Weighted clusters for the transverse-field Ising ferromagnet on a six-coordinated trigonal net, J = (−1, −1), h = 2.5

Spins 1/2 with Pauli matrices X, Y, Z sit on an infinite six-coordinated trigonal net. Its 3D cell has six sites (A1 to A6), and A2(−1,0,0) is A2 shifted by (−1,0,0) cells. Each cell's 18 bonds form two symmetry classes:
class 1, J₁ = −1: A1–A2, A1–A2(−1,0,0), A1–A3, A1–A3(0,1,0), A2–A3, A2–A3(1,1,0), A4–A5, A4–A5(−1,0,0), A4–A6, A4–A6(−1,−1,0), A5–A6, A5–A6(0,−1,0) (making sheets)
class 2, J₂ = −1: A1–A6, A1–A6(−1,−1,−1), A2–A5, A2–A5(0,0,−1), A3–A4, A3–A4(0,−1,−1) (making chains)
H = Σ J ZᵢZⱼ − h Σ Xᵢ counts each bond once, with h = 2.5. Bound the ground-state energy per site, e.

Bounds are rounded outwards (lower ones down, upper ones up). Gaps and percentages come from the printed numbers.

Let z₁, z₂ be the means of ⟨ZZ⟩ over each class and x that of ⟨X⟩ over the sites. Then e = −2z₁ − z₂ − 2.5 x. A site's X term anticommutes with its half of its bonds, of norm 3. Their squares add, so e ≥ −√(2.5² + 3²) ≥ −3.9052.

Any state bounds e from above. These repeat a unit along the given cell vectors, perhaps with commuting or disjoint gates on top, so that interval arithmetic can evaluate them on the infinite lattice.
optimized unit | repeated by | e ≤
six unentangled spins | (1,0,0) (0,1,0) (0,0,1) | −3.5208
six spins with 18 commuting gates exp(−iθSᶻSᶻ), one a bond, in local axes | (1,0,0) (0,1,0) (0,0,1) | −3.5254
two 12-site clusters | (1,2,2) (1,2,0) (1,0,0) | −3.5233
two 12-site clusters joined by two 4-site, four 3-site and two 2-site gates | (1,2,2) (1,2,0) (1,0,0) | −3.5249

For Anderson's cluster bound, spread one cell's total couplings, −12 for z₁, −6 for z₂ and −15 for x, over the matching terms in a cluster, to make an operator W. Averaged over its symmetry copies, ⟨W⟩ = 6e in the ground state, so e ≥ λ/6 for its lowest eigenvalue λ. The weights can be tuned, and other terms added with weights that cancel over equivalent places, since neither changes that average. These are six of 50 clusters tried with tuned weights, each the best trade-off of bound and simplicity in its size range, except II, picked as a weaker contrast:
I, A1 with four of its six neighbours: A1, A3, A3(0,1,0), A6, A6(−1,−1,−1)
II, a pentagon: A1, A3, A4, A5(−1,0,0), A2(−1,0,0)
III, A1 with its six neighbours: A1, A3, A3(0,1,0), A2, A2(−1,0,0), A6, A6(−1,−1,−1)
IV, A1 with its six neighbours and two further sites: A1, A3, A3(0,1,0), A2, A2(−1,0,0), A6, A6(−1,−1,−1), A5(0,1,0), A5(−1,−1,−1)
V, A1 with its six neighbours and four further sites: A1, A3, A3(0,1,0), A2, A2(−1,0,0), A6, A6(−1,−1,−1), A4, A4(0,0,−1), A4(0,1,0), A4(0,−1,−1)
VI, A1 with its six neighbours and six further sites: A1, A3, A3(0,1,0), A2, A2(−1,0,0), A6, A6(−1,−1,−1), A4, A4(0,0,−1), A5(−1,0,0), A5(0,0,−1), A5(0,1,0), A5(−1,−1,−1)

The table has certified lower bounds on e, with the number of free weights in brackets. The gap is from a row's best bound to the best trial state's energy, relative to that energy's magnitude, 3.5254.
cluster | sites | bonds by class | equal weights | tuned weights | added pair terms | added three-site terms | gap | seconds
I | 5 | 2+2 | −3.7559 | −3.5683 (2) | none free | none free | 1.2% | 0.1
II | 5 | 3+2 | −3.5927 | −3.5897 (7) | −3.5897 (16) | −3.5897 (30) | 1.8% | 0.1
III | 7 | 6+2 | −3.6556 | −3.5364 (5) | −3.5355 (9) | −3.5353 (13) | 0.28% | 0.3
IV | 9 | 8+2 | −3.6989 | −3.5319 (7) | −3.5294 (22) | −3.5292 (47) | 0.11% | 4
V | 11 | 8+6 | −3.6782 | −3.5301 (10) | −3.5275 (41) | not run | 0.060% | 6
VI | 13 | 12+6 | −3.6215 | −3.5296 (13) | −3.5269 (69) | not run | 0.043% | 60
On VI, tuned weights close 96% of the gap from −3.6215 and added pair terms 2.8%.

Number the sites of III from 1 to 7. Each row's terms share its weight evenly.
for | terms | equal weight | mean in a ground state of that W | tuned weight
z₁ | 1–2, 1–3 | −4 | 0.809 | −5.8
z₁ | 1–4, 1–5 | −4 | 0.809 | −5.9
z₁ | 2–4, 3–5 | −4 | 0.735 | −0.3
z₂ | 1–6, 1–7 | −6 | 0.774 | −6
x | 1 | −15/7 | 0.241 | −7.6
x | 2, 3 | −30/7 | 0.550 | −2.5
x | 4, 5 | −30/7 | 0.550 | −2.5
x | 6, 7 | −30/7 | 0.618 | −2.4
Equal weights let x be 0.241 on site 1 but 0.618 on the equivalent site 6. Tuning gives these two terms the weights −7.6 and −1.2, and both means become 0.448 in a mixture of the tuned W's lowest states. With these rounded weights, interval Cholesky factorization proves W ≥ −21.2185, so e ≥ −3.5365. The table's −3.5364 comes from a separate certificate, with the weights tuned to seven decimals.

The best lower bound is the table's entry for VI with added pair terms, whose certificate isn't printed. So −3.5269 ≤ e ≤ −3.5254. Quantum Monte Carlo on 864 sites at temperature 1/10 gives an uncertified −3.5258 ± 0.0008.

Retuning cluster V, without added terms, at other values of h gives these bounds, beside its uncertified means:
h | e ≥ | z₁ | z₂ | x
1 | −3.0836 | 0.97 | 0.97 | 0.17
1.5 | −3.1886 | 0.94 | 0.94 | 0.25
2 | −3.3369 | 0.89 | 0.88 | 0.34
3 | −3.7720 | 0.72 | 0.72 | 0.54
3.5 | −4.0695 | 0.60 | 0.59 | 0.66
4.5 | −4.8327 | 0.34 | 0.33 | 0.85
Used as a trial state at another h, the original ground state has energy e + (−x)(h − 2.5), which can't be below that row's bound. Since e ≤ −3.5254, h = 3 gives x ≤ (−3.7720 + 3.5254)/(−0.5) ≤ 0.494 and h = 2 gives x ≥ (−3.3369 + 3.5254)/0.5 ≥ 0.377.